Bounds on the lowest ²Σ⁺ and ⁴Σ⁺ levels of LiHe₂H⁵⁺ (line with spacings R, 3R/2 and R, R = 1.25 bohr)

Three electrons move in the continuum around fixed nuclei: Li, He(1), He(2) and H lie on a line in that order, with spacings R, 3R/2 and R, where R = 1.25. In atomic units Ĥ = h₁ + h₂ + h₃ + 1/r₁₂ + 1/r₁₃ + 1/r₂₃, with h = −∇²/2 − 3/r_Li − 2/r_He(1) − 2/r_He(2) − 1/r_H. Energies omit the nuclear repulsion, 2/1.25 + 6/1.25 + 4/1.875 + 2/3.125 + 6/3.125 + 3/4.375 ≈ 11.779. The point group is C∞v, of whose rotations about the z axis only multiples of 45° are used to sort the states. In each of the sectors ²Σ⁺ (totally symmetric) and ⁴Σ⁺, the levels are E₀ ≤ E₁ ≤ …, with each multiplet counted once. Enclose E₀.

Bounds are rounded outwards (lower ones and ρ down, upper ones up). Percentage gaps come from the printed numbers.

The simplest bound unites the centres. With the hydrogen-like g_A = −∇²/2 − 8/r_A, h = (3/8)g_Li + (1/4)g_He(1) + (1/4)g_He(2) + (1/8)g_H, so dropping the repulsion and filling each g's shells gives at least −72 for doublets (1s² 2s) and −48 for quartets (1s 2s 2p). The states of h below −1.82 are counted by the eigenvalues above 1 of its Birman–Schwinger kernel. Expanding that in 1540 Sturmians, with a bound on the rest, shows that eigenvalue number 19 is at most 0.977, so there are only 18: 8×σ + 4×π + δ. Gaussian orbitals |i⟩ approximate those, and 4×σ + 2×π more allow for correlation. Bounds on their residuals prove h ≥ Σ eᵢ|i⟩⟨i| − 1.82(1 − P), where P projects on all 26. These are the main ones used below, with their radius about the centre of charge, their mean inverse distance from each kind of centre (which shows where they sit) and their e:

orbital | √⟨r²⟩ | ⟨1/r_Li⟩ | ⟨1/r_He(1)⟩ | ⟨1/r_He(2)⟩ | ⟨1/r_H⟩ | e
1σ | 1.61 | 2.79 | 0.98 | 0.34 | 0.24 | −7.094
2σ | 1.06 | 1.03 | 1.92 | 0.64 | 0.35 | −5.392
3σ | 1.66 | 0.42 | 0.72 | 1.94 | 0.77 | −4.737
1π | 1.68 | 0.79 | 0.82 | 0.42 | 0.28 | −3.433
4σ | 2.1 | 0.50 | 0.69 | 0.73 | 0.84 | −3.045
5σ | 2.3 | 0.70 | 0.59 | 0.43 | 0.40 | −2.836
6σ | 2.6 | 0.71 | 0.68 | 0.36 | 0.30 | −2.474
1δ | 2.3 | 0.46 | 0.52 | 0.38 | 0.28 | −2.203

Without repulsion a configuration has its bare energy, the sum of its e. Bazley's projection restores part of the repulsion: by Cauchy–Schwarz, 1/r₁₂ is at least the operator that is (Q r₁₂ Q)⁻¹ on a set Q of orbital pairs and 0 elsewhere. One use of it is to split Ĥ into pairs, as half the sum of hᵢ + hⱼ + 2/rᵢⱼ. Each term is then above −11.330 (³Σ⁺) as a triplet and −11.650 (¹Σ⁺) as a singlet. That gives (3/4)(−11.330 − 11.650) ≥ −17.235 for doublets, which have on average 3/2 pairs of each kind, and (3/2)(−11.330) ≥ −16.995 for quartets, whose three pairs are all triplets. With the three projected repulsions kept together, a state with an electron outside P is only known to lie above the other two electrons' bound plus that electron's −1.82. That is a ceiling on the bounds, at −12.780 − 1.82 = −14.600 for doublets and −11.827 − 1.82 = −13.647 for quartets. With all pairs in Q, the sectors with the lowest bounds are:

sector | lowest configuration | bare | configurations | E₀ ≥
²Σ⁺ | (1σ)² 2σ | −7.094 − 7.094 − 5.392 = −19.580 | 1052 | −16.947
²Π | (1σ)² 1π | −7.094 − 7.094 − 3.433 = −17.621 | 1236 | −15.006
²Δ | (1σ)² 1δ | −7.094 − 7.094 − 2.203 = −16.391 | 649 | ceiling
⁴Σ⁺ | 1σ 2σ 3σ | −7.094 − 5.392 − 4.737 = −17.223 | 415 | −15.642
⁴Π | 1σ 2σ 1π | −7.094 − 5.392 − 3.433 = −15.919 | 564 | −14.087
⁴Δ | 1σ 2σ 1δ | −7.094 − 5.392 − 2.203 = −14.689 | 282 | ceiling
⁴Σ⁻ | 1σ (1π)² | −7.094 − 3.433 − 3.433 = −13.960 | 279 | ceiling

The next bare energies in ²Σ⁺ are (1σ)² 3σ at −18.925, 1σ (2σ)² at −17.878 and (1σ)² 4σ at −17.233. The next bare energies in ⁴Σ⁺ are 1σ 2σ 4σ at −15.531, 1σ 2σ 5σ at −15.322 and 1σ 2σ 6σ at −14.960. With Q limited to pairs of the lowest orbitals (35 s in all), the ceiling and the first two levels' bounds are:

orbitals | ²Σ⁺ ceiling | E₀ ≥ | E₁ ≥ | ⁴Σ⁺ ceiling | E₀ ≥ | E₁ ≥
2 | −14.733 | −17.651 | −16.937 | −13.681 | −16.599 | −14.907
3 | −14.728 | −17.100 | −16.617 | −13.677 | −15.740 | −14.903
5 | −14.723 | −17.095 | −16.612 | −13.677 | −15.740 | −14.903
7 | −14.702 | −17.069 | −16.561 | −13.669 | −15.700 | −14.324
11 | −14.687 | −17.049 | −16.527 | −13.663 | −15.680 | −14.060
18 | −14.683 | −17.043 | −16.512 | −13.660 | −15.672 | −14.049
22 | −14.626 | −16.976 | −16.434 | −13.658 | −15.665 | −14.037
26 | −14.600 | −16.947 | −16.381 | −13.647 | −15.642 | −14.014

For a normalized ψ of K symmetrized correlated Gaussians, λ = ⟨Ĥ⟩ is an upper bound and r = (Ĥ − λ)ψ is the residual. If λ < ρ ≤ E₁, then (Ĥ − E₀)(Ĥ − ρ) ≥ 0, which gives Temple's E₀ ≥ λ − ‖r‖²/(ρ − λ). Even with half its kinetic energy, h is certified to stay above −14.1. So with T the electrons' kinetic energy and any s > 0, Ĥ + c ≥ (T + s)/2 for c = 42.3 + s/2. Dividing the product by Ĥ + c discounts the residual's short wavelengths, and gives the weighted bound E₀ ≥ λ − μ(ρ + c)/(ρ − λ) for a certified μ ≥ 2⟨r|(T + s)⁻¹|r⟩. Both norms are rounded up far enough to cover the rounding of λ.

²Σ⁺ has ρ = −16.381, s = 10 and c = 47.3:

K | λ | ‖r‖² | μ | Temple's bound | weighted bound | seconds
4 | −16.417 | 31.3 | 0.372 | −885.9 | −335.914 | 0.2
8 | −16.621 | 26.9 | 0.223 | −128.8 | −45.350 | 0.4
16 | −16.725 | 20.8 | 0.115 | −77.2 | −27.062 | 0.9
32 | −16.783 | 12.4 | 0.0482 | −47.7 | −20.491 | 2.6
64 | −16.804 | 8.39 | 0.0161 | −36.7 | −17.981 | 9.0
128 | −16.811 | 4.63 | 0.00433 | −27.6 | −17.123 | 38
256 | −16.8128 | 2.31 | 0.000944 | −22.17 | −16.8804 | 140

In the last row ρ − λ = 0.4318, so the weighted bound subtracts 0.000944·30.919/0.4318 ≤ 0.0676.

⁴Σ⁺ has ρ = −14.014, s = 10 and c = 47.3:

K | λ | ‖r‖² | μ | Temple's bound | weighted bound | seconds
4 | −15.311 | 34.4 | 0.445 | −41.9 | −26.732 | 0.2
8 | −15.479 | 23.8 | 0.165 | −31.8 | −19.228 | 0.4
16 | −15.561 | 18.0 | 0.0776 | −27.2 | −17.231 | 1.0
32 | −15.595 | 10.7 | 0.0264 | −22.37 | −16.151 | 3.0
64 | −15.606 | 5.70 | 0.00778 | −19.19 | −15.769 | 8.7
128 | −15.6094 | 3.25 | 0.00195 | −17.65 | −15.6501 | 33
256 | −15.61026 | 1.68 | 0.000427 | −16.67 | −15.61917 | 120

In the last row ρ − λ = 1.59626, so the weighted bound subtracts 0.000427·33.286/1.59626 ≤ 0.00891.

Here are the lower bounds together. In brackets is each one's gap to the best upper bound, relative to the ionization energy (the ion's ground energy, from a separate trial function, less this level's upper bound: −12.672 + 16.812 = 4.140 for ²Σ⁺) and the mean electron repulsion (1.575 for ⁴Σ⁺).

method | ²Σ⁺ | ⁴Σ⁺
united centres | −72 (1333%) | −48 (2056%)
bare | −19.580 (67%) | −17.223 (102%)
pairs | −17.235 (10%) | −16.995 (88%)
Bazley, 26 orbitals | −16.947 (3.2%) | −15.642 (2.0%)
Temple | −22.17 (129%) | −16.67 (67%)
weighted | −16.8804 (1.6%) | −15.61917 (0.57%)
E₀ ∈ | [−16.8804, −16.8128] | [−15.61917, −15.61026]

⁴Σ⁺ − ²Σ⁺ is in [1.19363, 1.27014], and the first row whose bound on ⁴Σ⁺ proves that order is "Bazley, 26 orbitals". Adding at least 11.779 for the centres puts ²Σ⁺ above −5.102, at least 4.120 above separated ground-state Li⁺ + He⁺ + He²⁺ + H⁺ (at most −(3 − 5/16)² − 2 ≤ −9.222, by a screened 1s² trial function). Adding at least 11.779 for the centres puts ⁴Σ⁺ above −3.841, at least 4.659 above separated ground-state Li²⁺ + He⁺ + He⁺ + H⁺ (−9/2 − 2 − 2 = −8.5). The lowest doublet is ²Σ⁺, as the same methods give ²Π ≥ −15.006 and at least −14.600 in every other sector. The lowest quartet is ⁴Σ⁺, as the same methods give ⁴Π ≥ −14.087 and at least −13.647 in every other sector. The last trial functions have these means, which are not bounds (Σ runs over the electrons or their pairs, and equivalent centres are averaged):

state | kinetic energy | r₁₂ | Σ1/rᵢⱼ | Σ1/r_Li | Σ1/r_He(1) | Σ1/r_He(2) | Σ1/r_H
²Σ⁺ | 8.837 | 2.20 | 2.189 | 5.255 | 2.854 | 2.562 | 1.241
⁴Σ⁺ | 9.646 | 2.32 | 1.575 | 4.184 | 3.527 | 2.906 | 1.412